Anticommutation bounds for Ising bonds with mixed axes on a strip of 10 edge-sharing triangles

With Pauli matrices X, Y, Z on 12 sites, H is the sum of
2XᵢXⱼ on i–j = 1–3, 2–3, 3–4, 9–10, 10–11, 10–12
ZᵢZⱼ on i–j = 1–2, 2–4, 3–5, 4–5, 4–6, 7–9, 8–9, 8–10, 9–11, 11–12
2YᵢYⱼ on i–j = 5–6, 5–7, 6–7, 6–8, 7–8
Bound its lowest eigenvalue E₀.

Bounds, including those on the stars' eigenvalues, are rounded outwards (lower ones down, upper ones up). Percentages come from the printed bounds.

The 21 terms alone give E₀ ≥ −11×2 − 10×1 = −32. If strings P anticommute in pairs, (Σ cP)² = Σ c². Split H into such groups, and add up their minima:
  2X₁X₃ + Z₃Z₅ ≥ −√5
  2X₂X₃ + Z₁Z₂ ≥ −√5
  2X₃X₄ + Z₂Z₄ ≥ −√5
  2X₉X₁₀ + Z₈Z₉ ≥ −√5
  2X₁₀X₁₁ + Z₉Z₁₁ ≥ −√5
  2X₁₀X₁₂ + Z₁₁Z₁₂ ≥ −√5
  Z₄Z₅ + 2Y₅Y₆ ≥ −√5
  Z₄Z₆ + 2Y₆Y₈ ≥ −√5
  Z₇Z₉ + 2Y₆Y₇ ≥ −√5
  Z₈Z₁₀ + 2Y₇Y₈ ≥ −√5
  2Y₅Y₇ ≥ −2
So E₀ ≥ −10×√5 − 2 ≥ −24.361.

Halving some terms between two groups does better:
  2X₁X₃ + Z₁Z₂ ≥ −√5
  2X₂X₃ + Z₂Z₄ ≥ −√5
  2X₃X₄ + Z₃Z₅ ≥ −√5
  2X₉X₁₀ + Z₇Z₉ ≥ −√5
  2X₁₀X₁₁ + Z₉Z₁₁ ≥ −√5
  2X₁₀X₁₂ + Z₁₁Z₁₂ ≥ −√5
  Z₄Z₅ + 2Y₅Y₇ ≥ −√5
  0.5Z₄Z₆ + 2Y₅Y₆ ≥ −√4.25
  0.5Z₄Z₆ + 2Y₆Y₇ ≥ −√4.25
  Z₈Z₉ + 2Y₆Y₈ ≥ −√5
  Z₈Z₁₀ + 2Y₇Y₈ ≥ −√5
So E₀ ≥ −9×√5 − 2×√4.25 ≥ −24.248.

Or split H into stars, each with half of each of one site's bonds. Their lowest eigenvalues are at least −1.119 for {1,12}, −1.415 for {2,11}, −3.042 for {3,6,7,10}, −1.803 for {4,9} and −2.237 for {5,8}, so E₀ ≥ −25.316.

From above, take a stabilizer state with X₁X₃ = X₂X₃ = X₃X₄ = X₉X₁₀ = X₁₀X₁₁ = X₁₀X₁₂ = Y₅Y₆ = Y₅Y₇ = Y₆Y₈ = −1. Then Y₇Y₈ = Y₅Y₆·Y₅Y₇·Y₆Y₈ = −1 and Y₆Y₇ = Y₅Y₆·Y₅Y₇ = +1 (frustrated). The other 10 terms average 0, as each anticommutes with one of these (Z₁Z₂ with X₁X₃, Z₂Z₄ with X₂X₃, Z₃Z₅ with X₁X₃, Z₄Z₅ with X₃X₄, Z₄Z₆ with X₃X₄, Z₇Z₉ with X₉X₁₀, Z₈Z₉ with X₉X₁₀, Z₈Z₁₀ with X₉X₁₀, …). So E₀ ≤ −10×2 + 2 = −18.

A Lanczos vector on 4096 states certifies E₀ ≤ −19.20535. Relative to that upper bound, the groups are 26% off, the stars 32% and the stabilizer state 6.3%. A moment bound minimizes ⟨H⟩ requiring only ⟨O†O⟩ ≥ 0, for O in the span of 1 and:
  the 36 single Paulis (32 moments after symmetry): E₀ ≥ −28.001, 46% off
  the 21 terms, knowing only which anticommute (Lovász): E₀ ≥ −24.167, 26% off
  the terms, with their true products (101 moments): E₀ ≥ −20.401, 6.2% off
  + all strings on a site or bond (496 moments, 0.3 s): E₀ ≥ −19.415, 1.1% off
  + products of touching terms (762 moments, 0.9 s): E₀ ≥ −19.2081, 0.014% off
  + products of any two terms (2544 moments, 15 s): E₀ ≥ −19.20536, <0.001% off

Uncertified means of each type of term:
term | Lovász | last relaxation | a ground state
XX | −0.910 | −0.915 | −0.915
ZZ | −0.414 | −0.274 | −0.274
YY | −0.910 | −0.548 | −0.548